A two-electron InN quantum dot in a magnetic field

Two electrons move in a continuous plane with ħω₀ = 0.5 meV of parabolic confinement and a perpendicular field of 0.8 T. InN is modelled by one band with m* = 0.07, dielectric constant 15 and |g*| = 1.7, taking 1 hartree = 27211.4 meV and μ_B = 0.057884 meV/T as exact. Is the ground state a singlet or a triplet?

Bounds on ε, on energies and on the fields at which levels change order are rounded outwards (lower ones down, upper ones up). Percentages come from the printed bounds.

In meV, ½ħω_c = 0.057884 × 0.8/0.07 = 0.661531, ħω = √(0.5² + 0.661531²) = 0.829231, and the effective hartree is 27211.4 × 0.07/15² = 8.46577. So the relative motion is p² + r²/4 + λ/r with λ = √(8.46577/0.829231) = 3.19518. If λ/r raises its lowest level of angular momentum m by ε, the energy is 0.829231(2 + m + ε) − 0.661531m, less 1.7 × 0.057884 × 0.8 = 0.078722 for the triplets of odd m. Only m ≥ 0 can win.

In the free state, Bazley gives ε ≥ min(λ/⟨r⟩, 2), and first order ε ≤ λ⟨r⟩/(2m + 1). The tangent 1/r ≥ 3/2a − r²/2a³ leaves an oscillator.
m | ⟨r⟩ | Bazley | a | tangent | first order
0 | √(π/2) | 2.000 | 2 | 2.3964 + 1(√0.2012 − 1), so 1.844 | 4.005
1 | (3/2)√(π/2) | 1.699 | 2.4 | 1.9970 + 2(√0.5377 − 1), so 1.463 | 2.003
2 | (15/8)√(π/2) | 1.359 | 2.7 | 1.7751 + 3(√0.6753 − 1), so 1.240 | 1.502
3 | (35/16)√(π/2) | 1.165 | 3 | 1.5976 + 4(√0.7633 − 1), so 1.092 | 1.252
4 | (315/128)√(π/2) | 1.035 | 3.3 | 1.4524 + 5(√0.8222 − 1), so 0.986 | 1.095

Now let f be that state times n powers of r. Rayleigh–Ritz gives upper bounds, and the inner projection λ/r ≥ λ|g⟩⟨g|r|g⟩⁻¹⟨g|, on the functions g = (free Hamiltonian − energy)f, gives lower ones.
m | at λ = 0 | simple bounds | n = 8
0 | 1.658 | [3.316, 4.980] | [3.67009, 3.67010]
1 | 1.747 | [3.156, 3.409] | [3.19135, 3.19136]
2 | 1.994 | [3.120, 3.240] | [3.15600, 3.15601]
3 | 2.083 | [3.048, 3.122] | [3.07731, 3.07732]
4 | 2.329 | [3.187, 3.238] | [3.21091, 3.21092]
The tangent at a = 3.6 puts m = 5 above 3.168 even with the Zeeman term, and rises by about 0.11 for each further m. So the ground state is the m = 3 triplet, with the m = 2 singlet 0.07868 to 0.07870 meV higher. Of the listed m, the simple bounds would leave m = 2 and 3 open.

The first five m have these energies at other fields, where a higher m may lie lower.
B (T) | ħω | λ | m = 0 | m = 1 | m = 2 | m = 3 | m = 4
0 | √(0.25 + 0²) = 0.5000 | 4.115 | [2.452, 2.453] | [2.585, 2.586] | [2.886, 2.887] | [3.263, 3.264] | [3.679, 3.680]
0.2 | √(0.25 + 0.16538²) = 0.52664 | 4.009 | [2.555, 2.556] | [2.513, 2.514] | [2.687, 2.688] | [2.901, 2.902] | [3.195, 3.196]
0.4 | √(0.25 + 0.3308²) = 0.5995 | 3.758 | [2.832, 2.833] | [2.631, 2.632] | [2.713, 2.714] | [2.805, 2.806] | [3.019, 3.020]
1.2 | √(0.25 + 0.9923²) = 1.111 | 2.760 | [4.647, 4.648] | [3.921, 3.922] | [3.816, 3.817] | [3.618, 3.619] | [3.722, 3.723]
1.6 | √(0.25 + 1.323²) = 1.414 | 2.447 | [5.655, 5.656] | [4.702, 4.703] | [4.552, 4.553] | [4.256, 4.257] | [4.353, 4.354]
2.4 | √(0.25 + 1.985²) = 2.047 | 2.034 | [7.659, 7.660] | [6.291, 6.292] | [6.086, 6.087] | [5.628, 5.629] | [5.740, 5.741]

These selected pairs of levels provably change order:
m | n | between (T) | width/upper end | time
0 and 1 | 2 | not resolved | – | –
0 and 1 | 3 | 0.1484 and 0.1516 | 2.1% | 0.22 s
0 and 1 | 4 | 0.14999 and 0.15000 | 0.0067% | 0.18 s
1 and 3 | 8 | 0.61725 and 0.61726 | 0.0016% | 0.28 s
1 and 2 | 8 | 0.65355 and 0.65356 | 0.0015% | 0.32 s